Onsager's lower bound for W⁵¹⁺

W⁵¹⁺ (vanadium-like tungsten) has 23 electrons and a fixed nucleus, with H = Σᵢ(−½∇ᵢ² − 74/rᵢ) + W (continuum, nonrelativistic, atomic units), where W sums 1/rᵢⱼ over 253 pairs. Bound its lowest energy E by replacing W with a one-electron potential.

Bounds are rounded outwards (lower ones down, upper ones up). Gaps and percentages come from the printed numbers.

The Hartree–Fock determinant [Ar] 3d⁵ ⁶S gives E ≤ −13031. Its repulsion, 1758, is a spherical Hartree energy of 1950 less X = 192 for exchange and self-interaction. Dropping W leaves hydrogenic shells with 2, 8 and 13 electrons, so E ≥ −74²(2/2 + 8/8 + 13/18) ≥ −14907.

Smear each electron into a unit cloud ∝ exp(−|x − xᵢ|²/s²). By Newton's theorem two clouds repel by at most 1/rᵢⱼ, and the 23 clouds minus any screening charge σ have positive Coulomb energy, a square that we drop. If σ is a sum of Gaussians with charges q and radii a,

W ≥ Σᵢu(rᵢ) − D,  u(r) = Σq erf(r/√(a² + s²))/r − 1/(√(2π)s),  D = ΣΣqq′/√(π(a² + a′²)).

The electrons are now independent, so E is at least the sum of the 23 lowest levels of −½∇² − 74/r + u, less D. One Gaussian, with q = 20.6, a = 0.1 and s = 0.039, makes u = 20.6 erf(r/√0.011521)/r − 1/(0.039√(2π)) and D = 20.6²/(0.1√(2π)) ≤ 1692.96. Sturm counts bound the levels from below, per electron: 1s² −2535.00, 2s² −515.91, 2p⁶ −506.59, 3s² −202.79, 3p⁶ −196.56, 3d⁵ −182.04, so E ≥ −11636.50 − 1692.96 ≥ −13330.

Mean radii run from 0.020 to 0.21, so let each electron take, at each r, the allowed s that makes u largest. Each row refits the parameters (the first four rows start from the later ones), and its gap is measured from −13031.

Gaussians in σ | total charge | allowed widths | E ≥ | gap | gap/X | seconds
1 | 20.6 | 0.039 | −13330 | 299 | 1.56 | 0.7
3 | 23 | 0.035 | −13293 | 262 | 1.36 | 0.6
3 | 22.98 | 0.024, 0.061 | −13232 | 201 | 1.05 | 0.7
3 | 23.1 | 0.019, 0.034, 0.069 | −13218 | 187 | 0.974 | 0.5
1 | 20.2 | all | −13273 | 242 | 1.26 | 0.3
2 | 22.6 | all | −13207 | 176 | 0.917 | 0.4
3 | 22.8 | all | −13203 | 172 | 0.896 | 1

Of the first row's gap, more Gaussians alone remove 12%, free widths alone 19%, and both 42%.

With the single width 0.035, (q, a) = (1.4, 0.038), (6.2, 0.061), (15.4, 0.16) gives D ≤ 1776.71 and, per electron, the lower bounds 1s² −2519.21, 2s² −513.06, 2p⁶ −501.67, 3s² −197.75, 3p⁶ −191.74, 3d⁵ −179.15, so E ≥ −11516.25 − 1776.71 ≥ −13293.

The last row's (q, a) = (1.9, 0.021), (6.7, 0.061), (14.2, 0.17) gives D ≤ 1830.13 (the unrounded sum of self-energies near 68.6, 294, 473 and cross terms near 223, 178, 594). At a few radii, with one term for each Gaussian and the smeared electron's self-energy last, adding the terms as rounded:

r | best s | u(r) | screened charge 74 − ru
0.01 | 0.014 | 81 + 120 + 94 − 28 = 267 | 71.3
0.02 | 0.016 | 68 + 116 + 93 − 25 = 252 | 69.0
0.05 | 0.026 | 36.7 + 95.6 + 90.6 − 15.3 = 207.6 | 63.6
0.1 | 0.042 | 19.0 + 63.2 + 82.5 − 9.5 = 155.2 | 58.5
0.2 | 0.076 | 9.5 + 33.4 + 61.9 − 5.2 = 99.6 | 54.1
0.5 | 0.22 | 3.79 + 13.37 + 28.09 − 1.81 = 43.44 | 52.3

Its lowest levels, beside those of the bare nucleus:

subshell | electrons | −74²/2n² | level ≥ | running sum
1s | 2 | −2738 | −2487.06 | −4974.12
2s | 2 | −685 | −509.52 | −5993.16
2p | 6 | −685 | −495.85 | −8968.26
3s | 2 | −304 | −194.06 | −9356.38
3p | 6 | −304 | −188.10 | −10484.98
3d | 5 | −304 | −177.53 | −11372.63

So E ≥ −11372.63 − 1830.13 ≥ −13203, and the gap of 172 is 1.3% of the upper bound's size and 9.8% of the repulsion. Deleting each Gaussian in turn, without refitting, costs 65, 314 and 486.

Evaluating each step in the determinant splits the gap (uncertified):

source | first row | last row
smearing | 151.1 | 77.3
square: clouds about their mean | 110.1 | 92.6
square: that mean minus σ | 33.1 | 0.2
the rest: orbital relaxation, mesh and rounding | 4.7 | 1.9

The hole energy, u minus the potential of σ, stands in for exchange. Per electron:

orbital | ⟨r⟩ | s there | exchange | hole energy | ratio
1s | 0.020 | 0.016 | −25.8 | −39.0 | 1.5
2s | 0.086 | 0.037 | −10.1 | −17.7 | 1.8
2p | 0.073 | 0.033 | −10.0 | −19.9 | 2.0
3s | 0.21 | 0.080 | −4.66 | −8.68 | 1.9
3p | 0.20 | 0.076 | −4.39 | −9.24 | 2.1
3d | 0.17 | 0.066 | −4.87 | −9.83 | 2.0

Summed over the determinant's electrons, hole energies overshoot exchange by 26, 75 and 62 in shells n = 1, 2 and 3. The gap is 98% of the 3d orbital's binding energy, 175.